Frustrating spins 1/2 and 3/2 on a 10-site fragment of the face-centred cubic lattice

Sites 1, 2, 3, 5, 6, 8, 9, 10 have spin s = 1/2; sites 4, 7 have spin s = 3/2. H = Σ J Sᵢ·Sⱼ over 15 bonds:
J = 1 on 1–3, 2–3, 3–4, 3–6, 3–7, 4–8, 5–8, 7–8, 8–9, 8–10
J = x on 1–4, 4–5, 4–7, 6–7, 7–10
As x rises from 0, bound the first point x* at which the ground state's total spin changes.

Bounds are rounded outwards (lower ones down, upper ones up), and the intercepts and slopes of the states' lines are rounded up. Percentages come from the printed bounds.

Write H = A + xB. For x ≤ 0, Lieb–Mattis applies to the sublattices {1,2,4,5,6,7,9,10} and {3,8}, of spins 6×1/2 + 2×3/2 = 6 and 2×1/2 = 1, so S = 5. Let E be the lowest energy with S = 5, and F that of the other 7 sectors. Certified diagonalization (<0.1 s) gives, at x = 0:
S | multiplets | energy ≥ | slope ⟨B⟩ ≤
1 | 173 | −3.837 | 0.787
2 | 201 | −4.345 | 2.078
3 | 161 | −4.765 | 3.150
4 | 93 | −5.138 | 4.178
5 | 37 | −5.480 | 5.195
6 | 9 | −0.846 | 5.210
7 | 1 | 4.499 | 5.251
The one sector left out has energy ≥ −3.233.

Split B into solvable pieces, with S(…) summing spins:
  0.5 S₄·S(1,5,7) ≥ −0.5×(3/2)×(5/2 + 1) = −2.625; likewise S₇·S(4,6,10)
  0.5 S₄·S(1,5) ≥ −0.5×1×(3/2 + 1) = −1.25; likewise S₇·S(6,10)
Pairs in several pieces get their full J: 2×0.5 = 1 on 1–4, 4–7 (and pairs equivalent by symmetry). So B ≥ −2×2.625 − 2×1.25 = −7.75. By Weyl, F ≥ −5.138 − 7.75x while E's state at x = 0 gives E ≤ −5.479 + 5.195x, so x* ≥ 0.341/12.945 ≥ 0.0263.

E and F are concave, so they lie above their chords and below their states' lines ⟨A⟩ + x⟨B⟩. The spin holds while one of E's lines is under F's chords, and has changed once one of F's lines is under E's chords. A coarse scan first finds the spin changed at x = 0.5, so start there.
x = 0.5: E ≥ −2.889 with line −5.47 + 5.165x, and F ≥ −5.645 (S = 1) with line −2.575 − 6.137x.
  −5.479 + 5.195x minus F's chord is −0.341 at 0 and 2.7635 at 0.5, so x* ≥ 0.5×0.341/3.1045 ≥ 0.054.
  −2.575 − 6.137x minus E's chord is 2.905 at 0 and −2.7545 at 0.5, so x* ≤ 0.5×2.905/5.6595 ≤ 0.26.
x = 0.2: E ≥ −4.442 with line −5.478 + 5.186x, and F ≥ −4.479 (S = 4) with line −4.727 + 1.246x.
  −5.478 + 5.186x minus F's chord is −0.34 at 0 and 0.0382 at 0.2, so x* ≥ 0.2×0.34/0.3782 ≥ 0.179.
  −4.727 + 1.246x minus E's chord is 0.753 at 0 and −0.0358 at 0.2, so x* ≤ 0.2×0.753/0.7888 ≤ 0.191.
x = 0.185: E ≥ −4.5193 with line −5.4787 + 5.1862x, and F ≥ −4.498 (S = 4) with line −4.7492 + 1.3581x.
  [0, 0.185] is safe: at worst, at 0.185, −4.519 < −4.498.
  −5.4787 + 5.1862x minus F's chord is −0.021253 at 0.185 and 0.03754 at 0.2, so x* ≥ 0.185 + 0.015×0.021253/0.058793 ≥ 0.1904.
  −4.7492 + 1.3581x minus E's chord is 0.0213485 at 0.185 and −0.03558 at 0.2, so x* ≤ 0.185 + 0.015×0.0213485/0.0569285 ≤ 0.1907.

So 0.1904 ≤ x* ≤ 0.1907. The width is 0.16% of the lower end, and Weyl's bound reached 14% of that end. To first order in x, S = 4 would cross at (−5.138 + 5.48)/(5.195 − 4.178) ≈ 0.336. Classical spins start to cant near 0.189. Further diagonalization finds a ground state with S = 4 at x = 0.192; S = 1 at x = 0.5; S = 0 at x = 1, 1.5, 2, 3, 5 and 10.